Bounds on the pair-binding energy of a nine-site piece of the triangular lattice in the attractive Hubbard model

The sites, with one orbital each, lie on a triangular grid:

   1   2   3
 4   5       6
   7   8   9

The 13 nearest-neighbour bonds are 1–2–3, 4–5, 7–8–9, 1–4, 1–5, 2–5, 3–6, 4–7, 5–7, 5–8 and 6–9. The Hamiltonian is H = −t Σ hᵢⱼ + Σ εᵢnᵢ + U Σ nᵢ↑nᵢ↓, where hᵢⱼ = Σσ (c†ᵢσ cⱼσ + h.c.) hops along a bond. Here t = 1 and U = −4, so energies are in units of t. The site energy εᵢ is 2 on site 5, and 0 elsewhere.

E(N) is the lowest energy of this finite lattice model with N electrons and any spin. We bound Δ = E(8) + E(6) − 2E(7).

Bounds are rounded outwards (lower ones down, upper ones up). Differences and percentages come from the printed numbers.

The one-electron levels are −2.844, −1.555, −1.414, −0.054, 0, 1.393, 1.414, 1.918 and 3.142, so seven free electrons leave an open shell, with one in the orbital at −0.054. Site by site, the frontier orbital is (0.07, −0.46, 0.01, 0.57, −0.11, 0.47, 0.07, −0.46, 0.01) at −0.054.

energy | N = 6 | N = 7 | N = 8 | second difference
free electrons | −11.626 | −11.680 | −11.734 | 0.000
least interaction energy | −12 | −12 | −16 | −4
best determinant found (upper bounds) | −16.311 | −17.969 | −21.099 | −1.472
Lanczos vector (upper bounds) | −17.667 | −19.040 | −21.956 | −1.543

The Lanczos vectors have spins 0, 1/2 and 0. To prove Δ < 0, a lower bound on E(7) must exceed the mean of its neighbours' upper bounds, −19.8115. For each N we minimize ⟨H⟩ over moments for which ⟨A†B⟩ is a positive semidefinite matrix and ⟨A†(Σnᵢ − N)⟩ = 0, averaging over the symmetry (1↔7, 2↔8, 3↔9), and verify the dual solution in interval arithmetic. For N = 7 every multiplet has a member with total Sᶻ = ½, so that is fixed too. Rung 0 draws A and B from 1, cᵢσ, nᵢ, nᵢ↑nᵢ↓, cᵢ↑cᵢ↓ and the spins Sᵢ, and each later rung adds a family, all together with adjoints, spin-rotated images and i ↔ j.

rung | added | most moments | seconds | E(6) ≥ | E(7) ≥ | E(8) ≥ | Δ ≥ | Δ ≤
0 | – | 282 | 0.2 | −23.627 | −23.681 | −27.735 | −13.282 | 7.739
1 | nᵢ↓cᵢ↑ on the 9 sites | 402 | 0.2 | −18.341 | −20.130 | −22.859 | −3.120 | 0.637
2 | c†ⱼ↓cᵢ↑cᵢ↓ on the 13 bonds | 1042 | 1.6 | −18.261 | −19.962 | −22.755 | −2.936 | 0.301
3 | nᵢcⱼ↑ on the 13 bonds | 2050 | 7.0 | −17.943 | −19.540 | −22.237 | −2.100 | −0.543
4 | c†c and cc on all 36 pairs (the D, Q and G conditions) | 4144 | 52 | −17.855 | −19.379 | −22.155 | −1.930 | −0.865

Rung 3 is the first to prove Δ < 0, so no chemical potential makes N = 7 the ground state. Moving one electron between two separate copies that hold 7 each lowers their total energy by 0.865 to 1.930. The last brackets on the three energies are 0.188, 0.339 and 0.199 wide, which makes that on Δ 1.065 wide, or 69% of the trial states' |Δ|.

Rung 3 gives these bounds when it is told less about the sector. With only the mean number fixed, it admits an equal mixture of 6 and 8 electrons, so no list of operators could prove Δ < 0.

rung 3 with | E(6) ≥ | E(7) ≥ | E(8) ≥ | Δ ≥ | Δ ≤
no condition on Sᶻ | −17.943 | −20.183 | −22.237 | −2.100 | 0.743
only ⟨Σnᵢ⟩ = N | −17.943 | −20.183 | −22.237 | −2.100 | 0.743

These are some of the last rung's uncertified moments, with the symmetry-averaged trial states' in brackets.

moment | N = 6 | N = 7 | N = 8
⟨n₁⟩ | 0.676 (0.694) | 0.766 (0.584) | 0.857 (0.820)
⟨n₂⟩ | 0.805 (0.807) | 0.931 (1.133) | 1.088 (1.129)
⟨n₃⟩ | 0.727 (0.702) | 0.856 (0.635) | 0.923 (0.885)
⟨n₄⟩ | 0.549 (0.526) | 0.747 (0.924) | 0.972 (1.007)
⟨n₅⟩ | 0.244 (0.248) | 0.249 (0.248) | 0.225 (0.222)
⟨n₆⟩ | 0.790 (0.821) | 0.898 (1.123) | 1.064 (1.103)
Σ⟨nᵢ↑nᵢ↓⟩ | 2.072 (2.018) | 2.376 (2.252) | 3.108 (3.067)

Around other electron numbers, rung 3 gives:

N | E(N) ≥ | E(N) ≤ | Δ ≥ | trial Δ | Δ ≤
3 | −8.997 | −8.815 | – | – | –
4 | −12.553 | −12.376 | 1.097 | 1.662 | 2.016
5 | −14.658 | −14.275 | −1.946 | −1.493 | −0.727
6 | −17.943 | −17.667 | 1.136 | 2.019 | 2.571
7 | −19.540 | −19.040 | −2.100 | −1.543 | −0.543
8 | −22.237 | −21.956 | 0.823 | 1.862 | 2.424
9 | −23.549 | −23.010 | −2.170 | −1.590 | −0.512
10 | −25.953 | −25.654 | 1.070 | 2.045 | 2.643
11 | −26.689 | −26.253 | – | – | –